Two atoms in a one-dimensional trap with a point barrier

Atoms A and B of masses 3 and 1 move on a continuous line, each in a harmonic trap with ħ = ω = 1, at whose centre sits a fixed point barrier C. Pairs repel by gδ(x − x′), with g(AB) = 10, g(AC) = 5 and g(BC) = 1. E is the lowest level of even parity.

Bounds are rounded outwards (lower ones down, upper ones up). Gaps come from the printed numbers.

In mass-scaled coordinates this is a plane oscillator, where a pair of reduced mass μ makes a δ line of strength γ = g√μ: 10√(3/4) = 8.6603 for AB, 5√3 = 8.6603 for AC and 1√1 = 1.0000 for BC. Each ordering fills a wedge of angle φ, with cos²φ = (3/4) × 3/3² = 1/4 (60.00°) for BAC, cos²φ = (3/4) × 1/1² = 3/4 (30.00°) for ABC and φ = 90° for ACB. Free levels are 1, 3, 3, 3, 5, 5, 5, 5, …, and hard cores on all three pairs give 1 + 180°/90.00° in ACB, so 1 ≤ E ≤ 3.

In the free state with (0, 0) quanta along and across AB, √π V = 8.6603 + 8.6603 + 1.0000 ≈ 18.321, so first order estimates 1 + 18.321/√π = 11.337, beyond even the hard-core value.

Weinstein weakens each line by letting it act on only n Hermite modes. With G their free resolvent, each negative eigenvalue of 1/γ + G(ε) is a level lifted above ε. Take ε = 2.32 and the mode exp(−x²/2), which leaves 1.82 for the motion across. On one line G = Γ(−0.66)/2Γ(−0.16) = 0.2835. Between lines √π G = Σⱼ C(2j, j) 4⁻ʲ cos²ʲφ/(2j + 1 − ε):
AB and AC: −1/1.32 + (1/8)/0.68 + (3/128)/2.68 + (5/1024)/4.68 + 0.00107/6.68 + …, so the whole series gives G = −0.3181
AB and BC: −1/1.32 + (3/8)/0.68 + (27/128)/2.68 + (135/1024)/4.68 + 0.0865/6.68 + …, so G = −0.0394
AC and BC: −1/1.32, so G = −0.4274.
On AB, AC and BC, 1/γ + G = [[0.1155 + 0.2835, −0.3181, −0.0394], [−0.3181, 0.1155 + 0.2835, −0.4274], [−0.0394, −0.4274, 1.0000 + 0.2835]], with eigenvalues −0.011, 0.629 and 1.46. Of one free level under 2.32, none can stay, so E ≥ 2.32. At 2.37, [[0.450, −0.294, 0.002], [−0.294, 0.450, −0.412], [0.002, −0.412, 1.334]] lifts zero of one, too few.

Rayleigh–Ritz with polynomials in each wedge's polar coordinates gives upper bounds. Gaps are relative to the shift from 1, about 1.64.
n | trial functions | lower | upper | gap | time
1 | 7 | 2.32 | 2.80 | 29% | 0.13 s
2 | 19 | 2.613 | 2.643 | 1.8% | 0.15 s
4 | 61 | 2.6330 | 2.6374 | 0.27% | 0.19 s
8 | 127 | 2.6361 | 2.6373 | 0.073% | 0.26 s
16 | 271 | 2.63693 | 2.63724 | 0.019% | 0.67 s
32 | 433 | 2.637140 | 2.637236 | 0.0059% | 2.0 s
So 2.637140 ≤ E ≤ 2.637236. Eight modes give 2.268 without AB (whose trial ⟨V⟩ is 0.026), 1.992 without AC (whose trial ⟨V⟩ is 0.062) and 2.399 without BC (whose trial ⟨V⟩ is 0.140).

The same methods enclose the other low levels of this symmetry.
level | free | bounds (lower at n = 8) | all cores hard
second | 3 | [3.791279, 3.791329] | 1 + 180°/60.00° ≈ 4.000 in BAC
third | 3 | [4.31013, 4.31026] | 3 + 180°/90.00° ≈ 5.000 in ACB
fourth | 3 | [4.5915, 4.5948] | 1 + 360°/90.00° ≈ 5.000 in ACB
fifth | 5 | [5.594329, 5.594330] | 3 + 180°/60.00° ≈ 6.000 in BAC
sixth | 5 | [5.76032, 5.76053] | 1 + 360°/60.00° ≈ 7.000 in BAC

Scaling all couplings:
g(AB), g(AC), g(BC) | lower at n = 16 | upper
1, 0.5, 0.1 | 1.727250 | 1.727348
5, 2.5, 0.5 | 2.45036 | 2.45070
20, 10, 2 | 2.77310 | 2.77337
100, 50, 10 | 2.94160 | 2.94178